The spinless Salpeter equation for a particle of mass 1 in the cut-off Coulomb potential

In the continuum in three dimensions (ħ = c = 1), H = √(p² + 1) + V(r), with V = −0.4/(r + 1). Bound the lowest level E for ℓ = 0, 1 and 3. Gaps are relative to the binding energy below 1.

Bounds are rounded outwards (lower ones down, upper ones up); those from the best φ have an extra margin of 10⁻⁸. Gaps and other percentages come from the printed numbers.

Two local substitutes for the root give lower bounds. One is Herbst's inequality, which in the sector ℓ is |p| ≥ C/r with C = 2Γ(ℓ/2 + 1)²/Γ(ℓ/2 + ½)². It's applied after √(p² + 1) ≥ s|p| + √(1 − s²) for any s in [0, 1]. The other uses that the square root is operator monotone: for any φ(r), 1 + p² ≥ M = 1 + φ′ + (2ℓ + 2)φ/r − φ², so H ≥ V + √M if M ≥ 0. From above, the root lies below each tangent (1 + p² + μ²)/(2μ), which gives a Schrödinger operator, and Ritz's method can take it exactly in momentum space. All bounds are proved in interval arithmetic. Brackets show the gap to the best bound on the other side.

For ℓ = 0, where the binding energy is about 0.0435 (uncertified):
- With C = 2/π and s = 0.29, V + 0.29C/r ≥ −0.04113, with its minimum at r ≈ 2.1, and the mass adds about 0.957027, so E ≥ 0.9158 (93%).
- φ = 0.27r/(0.5 + r) gives M = 1 + 0.81/(0.5 + r) − 0.27r/(0.5 + r)² − 0.0729r²/(0.5 + r)² and E ≥ 0.9539 (5.9%), tightest at r ≈ 3.8.
- φ = 0.485r/(0.5 + r) − 0.199r/√(0.25 + r²) gives M = 1 − 0.597/√(0.25 + r²) + 1.455/(0.5 + r) − 0.039601r²/(0.25 + r²) + 0.19303r²/((0.5 + r)√(0.25 + r²)) − 0.485r/(0.5 + r)² − 0.235225r²/(0.5 + r)² + 0.199r²/(0.25 + r²)^(3/2) and E ≥ 0.95596 (1.1%), tightest at r ≈ 5.2.
- The best φ solves a Klein–Gordon problem: a validated node count shows 1 + p² ≥ max(0.956415 − V, 0)², so E ≥ 0.956415 (0.098%).
- The nonrelativistic tangent μ = 1 adds 1 to the level of p²/2 + V, at most −0.0425603, so E ≤ 0.957440 (2.4%).
- The tangent μ = 1.028 adds about 1.0003813 to the level of p²/2.056 + V, at most −0.0433145, so E ≤ 0.957067 (1.5%).
- The radial function e^(−0.25r) has ⟨V⟩ ≈ −0.07307277 and ⟨p²⟩ = 0.0625, so Jensen's inequality would put its kinetic term below 1.0307765. Its momentum density, ∝ p²/(p² + 0.0625)⁴, gives about 1.02974281, so E ≤ 0.956671 (0.59%).
- Polynomials of 4, 6 and 8 terms times e^(−0.5r) give E ≤ 0.95651882, 0.95645804 and 0.95645743 (1.2 s).
So 0.956415 ≤ E ≤ 0.95645743, a gap of 0.098%. The last Ritz step gained 1.4% of that.

For ℓ = 1, where the binding energy is about 0.0165 (uncertified):
- With C = π/2 and s = 0.2, V + 0.2C/r ≥ −0.00518, with its minimum at r ≈ 7.8, and the mass adds about 0.97980, so E ≥ 0.9746 (54%).
- φ = 0.176r/(0.5 + r) gives M = 1 + 0.88/(0.5 + r) − 0.176r/(0.5 + r)² − 0.030976r²/(0.5 + r)² and E ≥ 0.98329 (1.6%), tightest at r ≈ 11.
- φ = 0.1801r/(0.5 + r) − 0.0717r/(4 + r²) gives M = 1 + 0.9005/(0.5 + r) − 0.3585/(4 + r²) − 0.1801r/(0.5 + r)² − 0.03243601r²/(0.5 + r)² + 0.02582634r²/((0.5 + r)(4 + r²)) + 0.13825911r²/(4 + r²)² and E ≥ 0.983533 (0.082%), tightest at r ≈ 3.9 and 14.
- The best φ gives E ≥ 0.9835445 (0.012%).
- The nonrelativistic tangent μ = 1 adds 1 to the level of p²/2 + V, at most −0.01626335, so E ≤ 0.9837367 (1.2%).
- The tangent μ = 1.014 adds about 1.00009665 to the level of p²/2.028 + V, at most −0.01645267, so E ≤ 0.9836440 (0.60%).
- The radial function r e^(−0.17r) has ⟨V⟩ ≈ −0.03066569 and ⟨p²⟩ = 0.0289, so Jensen's inequality would put its kinetic term below 1.01434709. Its momentum density, ∝ p⁴/(p² + 0.0289)⁶, gives about 1.01422586, so E ≤ 0.9835602 (0.095%).
- Polynomials of 4, 6 and 8 terms times r e^(−0.25r) give E ≤ 0.983547663, 0.983546464 and 0.983546460 (1.4 s).
So 0.9835445 ≤ E ≤ 0.983546460, a gap of 0.012%. The last Ritz step gained 0.20% of that.

For ℓ = 3, where the binding energy is about 0.00475 (uncertified):
- With C = 9π/8 and s = 0.11, V + 0.11C/r ≥ −0.00008, with its minimum at r ≈ 70, and the mass adds about 0.993932, so E ≥ 0.99385 (29%).
- φ = 0.096 gives M = 0.768/r + 0.990784 and E ≥ 0.995221 (0.53%), tightest at r ≈ 44.
- φ = 0.09739 − 0.0865r/(25 + r²) gives M = 0.77912/r + 0.9905151879 − 0.7785/(25 + r²) + 0.01684847r/(25 + r²) + 0.16551775r²/(25 + r²)² and E ≥ 0.99524591 (0.0093%), tightest at r ≈ 33 and 120.
- The best φ gives E ≥ 0.995246328 (0.00050%).
- The nonrelativistic tangent μ = 1 adds 1 to the level of p²/2 + V, at most −0.0047379430, so E ≤ 0.995262057 (0.33%).
- The tangent μ = 1.0045 adds about 1.0000100796 to the level of p²/2.009 + V, at most −0.0047581760, so E ≤ 0.995251904 (0.12%).
- The radial function r³ e^(−0.095r) has ⟨V⟩ ≈ −0.0092500119 and ⟨p²⟩ = 0.009025, so Jensen's inequality would put its kinetic term below 1.0045023644. Its momentum density, ∝ p⁸/(p² + 0.009025)¹⁰, gives about 1.0044966836, so E ≤ 0.995246672 (0.0072%).
- Polynomials of 4, 6 and 8 terms times r³ e^(−0.1r) give E ≤ 0.99524635639, 0.99524635198 and 0.99524635160 (1.7 s).
So 0.995246328 ≤ E ≤ 0.99524635160, a gap of 0.00050%. The last Ritz step gained 1.6% of that.

The step from ℓ = 0 to ℓ = 1 is therefore between 0.027087 and 0.027132.